Six particles with a power-law potential in two dimensions: the lowest level of each permutation symmetry

Six particles of equal mass move in the two-dimensional continuum at zero total momentum, with H = Σpᵢ²/2m + Σv(rᵢⱼ) over 15 pairs and v(r) = r^(5/2). Units are ħ = m = 1. Functions of their positions are sorted by Young diagrams, from the symmetric [6] to the antisymmetric [1,1,1,1,1,1]. Bound the bottom E of the spectrum for each diagram. Which orderings follow?

Bounds and ranges are rounded outwards (lower ends down, upper ends up). Gaps come from the printed numbers.

Pairs. At zero total momentum H is the sum over pairs of ap² + v with a = 2/6 (Hall–Post), so an even pair is above that operator's lowest even level, and an odd pair above its lowest odd one. These are at least 1.140 and 2.403. On average, even pairs outnumber odd ones by the diagram's content, Σ(column − row).
Stars. H is also half the sum, over each choice of a central particle, of the others moving independently around it in ap² + v with a = 1/5 (Lévy-Leblond). They must fill its levels as if each column of the diagram were one kind of fermion. Let Fₙ be the sum of the lowest n states; labels such as 1p count the levels within a partial wave. A column of length n then contributes [(6 − n)Fₙ + nFₙ₋₁]/2. The lowest states are at or above 0.858 (1s), 1.809 (1p ×2) and 2.813 (1d ×2).
diagram | content | even, odd pairs | pairs: E ≥
[6] | 15 | 15, 0 | 17.10
[5,1] | 9 | 12, 3 | 20.88
[4,2] | 5 | 10, 5 | 23.41
[4,1,1] | 3 | 9, 6 | 24.67
[3,3] | 3 | 9, 6 | 24.67
[3,2,1] | 0 | 7.5, 7.5 | 26.57
[3,1,1,1] | −3 | 6, 9 | 28.46
[2,2,2] | −3 | 6, 9 | 28.46
[2,2,1,1] | −5 | 5, 10 | 29.73
[2,1,1,1,1] | −9 | 3, 12 | 32.25
[1,1,1,1,1,1] | −15 | 0, 15 | 36.04
Stars beat pairs for none of these; for [1,1,1,1,1,1] they give 3 F₅ ≥ 30.30.

Upper bounds come from one determinant for each column, a product that has exactly that symmetry because the columns fill nested sets of oscillator orbitals, the lowest being exp(−r²/2s), filled in the order x, y, xx, xy, …. With Q quanta, their internal kinetic energy is (Q + 5)/2s, and their potential energy is a sum of Talmi integrals Iₖ, the means of v in the densities r²ᵏ exp(−r²/2s). As v is convex in r², any tangent α + λr² lies below it, and that solvable problem bounds E from the same side (envelope theory). The gap to the best lower bound is relative to the trial state's kinetic energy.
diagram | Q | ⟨V⟩ | s | E ≤ | envelope: E ≥ | gap
[6] | 0 | 15I₀ | 0.263 | 17.12 | 16.19 | 0.21%
[5,1] | 1 | 12I₀ + 3I₁ | 0.258 | 20.92 | 19.83 | 0.34%
[4,2] | 2 | (39/4)I₀ + (9/2)I₁ + (3/4)I₂ | 0.254 | 24.77 | 23.53 | 9.0%
[4,1,1] | 2 | 9I₀ + 6I₁ | 0.255 | 24.72 | 23.53 | 0.36%
[3,3] | 3 | (33/4)I₀ + (9/2)I₁ + (9/4)I₂ | 0.251 | 28.68 | 27.30 | 8.7%
[3,2,1] | 3 | 7I₀ + 7I₁ + I₂ | 0.252 | 28.58 | 27.30 | 8.1%
[3,1,1,1] | 4 | (23/4)I₀ + (35/4)I₁ − (7/4)I₂ + (9/4)I₃ | 0.248 | 32.63 | 31.11 | 8.4%
[2,2,2] | 4 | 5I₀ + 8I₁ + 2I₂ | 0.25 | 32.44 | 31.11 | 7.4%
[2,2,1,1] | 5 | (69/16)I₀ + (153/16)I₁ − (33/16)I₂ + (51/16)I₃ | 0.246 | 36.58 | 34.98 | 7.9%
[2,1,1,1,1] | 6 | (21/8)I₀ + (93/8)I₁ − (33/8)I₂ + (39/8)I₃ | 0.244 | 40.55 | 38.88 | 7.4%
[1,1,1,1,1,1] | 8 | 15I₁ − 9I₂ + 9I₃ | 0.241 | 48.57 | 46.82 | 6.5%

What follows. The bounds order 52 of the 55 pairs of diagrams, through chains of these steps: [6] is below [5,1]; [5,1] is below [4,2] and [4,1,1]; [4,2] and [4,1,1] are below [3,3] and [3,2,1]; [3,3] and [3,2,1] are below [3,1,1,1] and [2,2,2]; [3,1,1,1] and [2,2,2] are below [2,2,1,1]; [2,2,1,1] is below [2,1,1,1,1]; and more. Among them is [4,1,1] < [3,3], where neither diagram comes from the other by moving boxes downwards. The step from [6] to [5,1] costs between 3.760 and 3.820.